LiHe⁴⁺ at a bond length of 0.8: a lower bound from the local energy, built term by term

An electron moves around two fixed nuclei on the z axis: A, of charge 3, at z = −0.4, and B, of charge 2, at z = 0.4. Its distances are a from A and b from B. E is the ground-state energy. In atomic units, without the constant Coulomb energy between A and B,
  H = −∇²/2 + V, with V = −3/a − 2/b.
A large variational calculation gives E ≈ −7.21842 (computed), and the continuum starts at 0. The task is to prove a lower bound without a basis set.

The configurations are |a − b| ≤ 0.8 ≤ a + b. Let c = (a² + b² − 0.64)/(2ab), the cosine of the angle between the directions to A and B. The lowest state is unique and has no nodes, so it is a function of a and b. With Δ = ∇²,
  |∇a|² = 1, |∇b|² = 1, ∇a·∇b = c, Δa = 2/a, Δb = 2/b.

The local energy of φ = exp(−S) is
  W = Hφ/φ = V + ΔS/2 − |∇S|²/2.
For any state ψ of this form, integration by parts gives ⟨ψ|H − W|ψ⟩ = ∫|∇ψ − ψ∇φ/φ|²/2 ≥ 0, so E ≥ inf W (Barta's inequality). Here S must be finite inside the region. It may have cusps, but no kink across a surface, which would add a delta function to W. W is concave in the coefficients of S, so optimizing them is a convex problem with one constraint for each configuration, and only a few constraints are active. Adding a multiple of f to S changes W at the rate Δf/2 − ∇S·∇f. It can raise the best bound by at most its coefficient times the sum of these rates, weighted by the active constraints' Lagrange multipliers. Limits are for ε → 0⁺. Where W diverges, the constraint is that its leading coefficient is not negative, and the rates are those of that coefficient. The rates use the printed coefficients. Multipliers and optimized values are only computed. The multipliers add up to 1, apart from those where W diverges, and negligible ones are left out. “Proved” means that W ≥ the bound, with its denominators cleared, was verified rigorously for all configurations by Bernstein subdivision. Proved bounds are rounded down, and the gaps and their percentages come from the bounds and E as printed.

Start with S = αa + βb, for which
  W = (α − 3)/a + (β − 2)/b − α²/2 − β²/2 − αβc.
With β = 2 and α = 3, E ≥ −12.5 is proved, which leaves a gap of 5.3 to the computed E.
At the optimum, the active constraints are:
  (1) a = 0.5, b = 1.3 (on the axis, on the side of A): W = −α²/2 − αβ − β²/2 + 2α + 10β/13 − 98/13, multiplier 1
  (2) a = 0.8 + ε, b = ε (at B): εW → β − 2, multiplier 4.2
  (3) a = ε, b = 0.8 + ε (at A): εW → α − 3, multiplier 3
Constraint (1) lies on a = b − 0.8, where
  W = (β − 2)/b − (α + β)²/2 + 5(α − 3)/(5b − 4).

Each new term comes from a scan of simple ones, with constants sized from the variational wave function. Every candidate in turn is added, with all the coefficients roughly optimized, and one is picked by how much of the gap it closes, with a penalty for a long Δf. The other candidates shown are sampled afterwards, favouring those that gain, but leaving out any that beat it or nearly tie. Pairs of the candidates shown are tried too, though some may be skipped. A pair is kept only if it looks clearly better than those tried that include the term picked and have no tiny coefficient. The search also tries dropping a term that it added earlier, or changing any constant in it. These tries are reported only when they are adopted.

Round 1. About 30 candidates are tried for a term γf, including these:
  f = 1/(a + b), Δf = −32/(25ab(a + b)³).
  f = (a − b)²/(1 + (a − b)²), Δf = 2(16 − 123a² + 246ab − 123b² + 25a⁴ − 100a³b + 150a²b² − 100ab³ + 25b⁴)/(25ab(1 + a² − 2ab + b²)³).
  f = ln(2 + b), Δf = 2/(b(2 + b)) − 1/(2 + b)².
  f = a/(1 + b), Δf = 2/(a(1 + b)) − 2a/(b(1 + b)²) − 2c/(1 + b)² + 2a/(1 + b)³.
With all the coefficients optimized again:
  f | rates at (1), (2), (3) | weighted sum | best γ | bound
  1/(a + b) | 2.9, −1.6, −1.6 | −8.6 | no gain (meaning under about 1% of what is left to gain)
  (a − b)²/(1 + (a − b)²) | −0.73, −0.59, −0.59 | −5.0 | −1.1 | −8.2
  ln(2 + b) | −1.3, 0.5, 0 | 0.8 | no gain
  a/(1 + b) | −1.1, −0.8, 0.56 | −2.8 | −2.5 | −10.0
Keep (a − b)²/(1 + (a − b)²), so that S = αa + βb + γ(a − b)²/(1 + (a − b)²).
With γ = −1.08, β = 1.4 and α = 2.4, E ≥ −8.26 is proved, which leaves a gap of 1.0.
At the optimum, the active constraints are:
  (1) a = 0.511, b = 0.596 (on the side of A): multiplier 0.6
  (2) a = 0.157, b = 0.957 (on the axis, on the side of A): multiplier 0.27
  (3) a = 0.95, b = 0.15 (on the axis, on the side of B): multiplier 0.13
Constraint (3) lies on a = 0.8 + b, where
  W = (1681β − 1000γ − 3362)/(1681b) − (α + β)²/2 + 5(1681α + 1000γ − 5043)/(1681(4 + 5b)).

Round 2. About 30 candidates are tried for a term δf, including these:
  f = ln(2 + b).
  f = (a − b)⁶, Δf = 12(a − b)⁵/a − 12(a − b)⁵/b + 60(1 − c)(a − b)⁴.
  f = (a − b)²/(0.2 + (a − b)²), Δf = 2(16 − 315a² + 630ab − 315b² + 125a⁴ − 500a³b + 750a²b² − 500ab³ + 125b⁴)/(5ab(1 + 5a² − 10ab + 5b²)³).
  f = ln(1 + ab), Δf = 2a/(b(1 + ab)) + 2b/(a(1 + ab)) + 2c/(1 + ab) − a²/(1 + ab)² − b²/(1 + ab)² − 2abc/(1 + ab)².
  f = ab/(1 + ab), Δf = −(16 − 75a² − 16ab − 75b² + 25a³b + 25ab³)/(25ab(1 + ab)³).
  f = b²/(0.2 + b²), Δf = −10(5b² − 3)/(1 + 5b²)³.
  f = ln(0.3 + b), Δf = 2/(b(0.3 + b)) − 1/(0.3 + b)².
With all the coefficients optimized again:
  f | rates at (1), (2), (3) | weighted sum | best δ | bound
  ln(2 + b) | 0.141, −0.989, 1.23 | −0.023 | no gain
  (a − b)⁶ | 0.0017, −10, −11 | −4.1 | −0.22 | −7.65
  (a − b)²/(0.2 + (a − b)²) | 9.2, −2.4, −2.5 | 4.5 | 0.12 | −8.01
  ln(1 + ab) | −0.25, 2.2, 2.4 | 0.76 | 0.53 | −8.03
  ab/(1 + ab) | −0.32, 1.5, 1.7 | 0.43 | 0.27 | −8.16
  b²/(0.2 + b²) | −0.58, −1.2, 5.9 | 0.095 | no gain
  ln(0.3 + b) | 0.0012, −2.5, 3.9 | −0.17 | no gain
Keep (a − b)⁶, so that S = αa + βb + γ(a − b)²/(1 + (a − b)²) + δ(a − b)⁶.
With δ = −0.2, γ = −0.78, β = 1.23 and α = 2.35, E ≥ −7.66 is proved, which leaves a gap of 0.44.
At the optimum, the active constraints are:
  (1) a = 0.52, b = 0.61 (on the side of A): multiplier 0.46
  (2) a = 0.224, b = 0.904 (on the side of A): multiplier 0.43
  (3) a = 0.938, b = 0.195 (on the side of B): multiplier 0.11

Round 3. Try other constants in the term (a − b)²/(1 + (a − b)²), written as (a − b)²/((a − b)² + k):
  k = 0.2: −8.55
  k = 0.5: −7.95
  k = 3: −7.51
  k = 5: −7.55
Keep k = 3, so that S = αa + βb + γ(a − b)²/(3 + (a − b)²) + δ(a − b)⁶.
With δ = −0.04, γ = −1.98, β = 1.25 and α = 2.27, E ≥ −7.52 is proved, which leaves a gap of 0.30.
At the optimum, the active constraints are:
  (1) a = 0.381, b = 0.749 (on the side of A): multiplier 0.57
  (2) a = 0.242, b = 0.894 (on the side of A): multiplier 0.35
  (3) a = 0.96, b = 0.16 (on the axis, on the side of B): multiplier 0.08

Round 4. About 30 candidates are tried for a term ηf, including these:
  f = b²/(1 + b²), Δf = −2(b² − 3)/(1 + b²)³.
  f = ln(0.5 + a), Δf = 2/(a(0.5 + a)) − 1/(0.5 + a)².
  f = ln(2 + b).
  f = ln(0.5 + a + b), Δf = 2/(a(0.5 + a + b)) + 2/(b(0.5 + a + b)) − 2(1 + c)/(0.5 + a + b)².
One more from the sample is left out, because its weighted sum of rates is unreliable.
With all the coefficients optimized again:
  f | rates at (1), (2), (3) | weighted sum | best η | bound
  b²/(1 + b²) | −0.046, −0.75, 1.7 | −0.15 | −0.43 | −7.483
  ln(0.5 + a) | −0.85, 0.29, −1.9 | −0.54 | −0.12 | −7.465
  ln(2 + b) | 0.0126, −0.382, 1.16 | −0.034 | −0.80 | −7.491
  ln(0.5 + a + b) | −0.40, −0.59, −0.61 | −0.48 | −0.22 | −7.401
Keep ln(0.5 + a + b), so that S = αa + βb + γ(a − b)²/(3 + (a − b)²) + δ(a − b)⁶ + η ln(0.5 + a + b).
With η = −0.22, δ = −0.04, γ = −1.95, β = 1.387 and α = 2.41, E ≥ −7.405 is proved, which leaves a gap of 0.19.

So far, S = 2.41a + 1.387b − 1.95(a − b)²/(3 + (a − b)²) − 0.04(a − b)⁶ − 0.22 ln(0.5 + a + b)
gives E ≥ −7.405. The gap is 3.5% of the first one, and 2.6% of the binding energy. Optimized, all the terms give −7.401, and leaving out one that was added earlier would give:
  without (a − b)²/(3 + (a − b)²): −9.15
  without (a − b)⁶: −7.48

The search went further. Those steps are left out, as each gained little or was not proved, but they did lead to a better bound. The best one proved is E ≥ −7.389, which leaves a gap of 0.17, and comes from
  S = 2.41a + 1.38b − 1.96(a − b)²/(3 + (a − b)²) − 0.04(a − b)⁶ − 0.22 ln(0.5 + a + b) − 0.006(a − b)²/(0.1 + (a − b)²).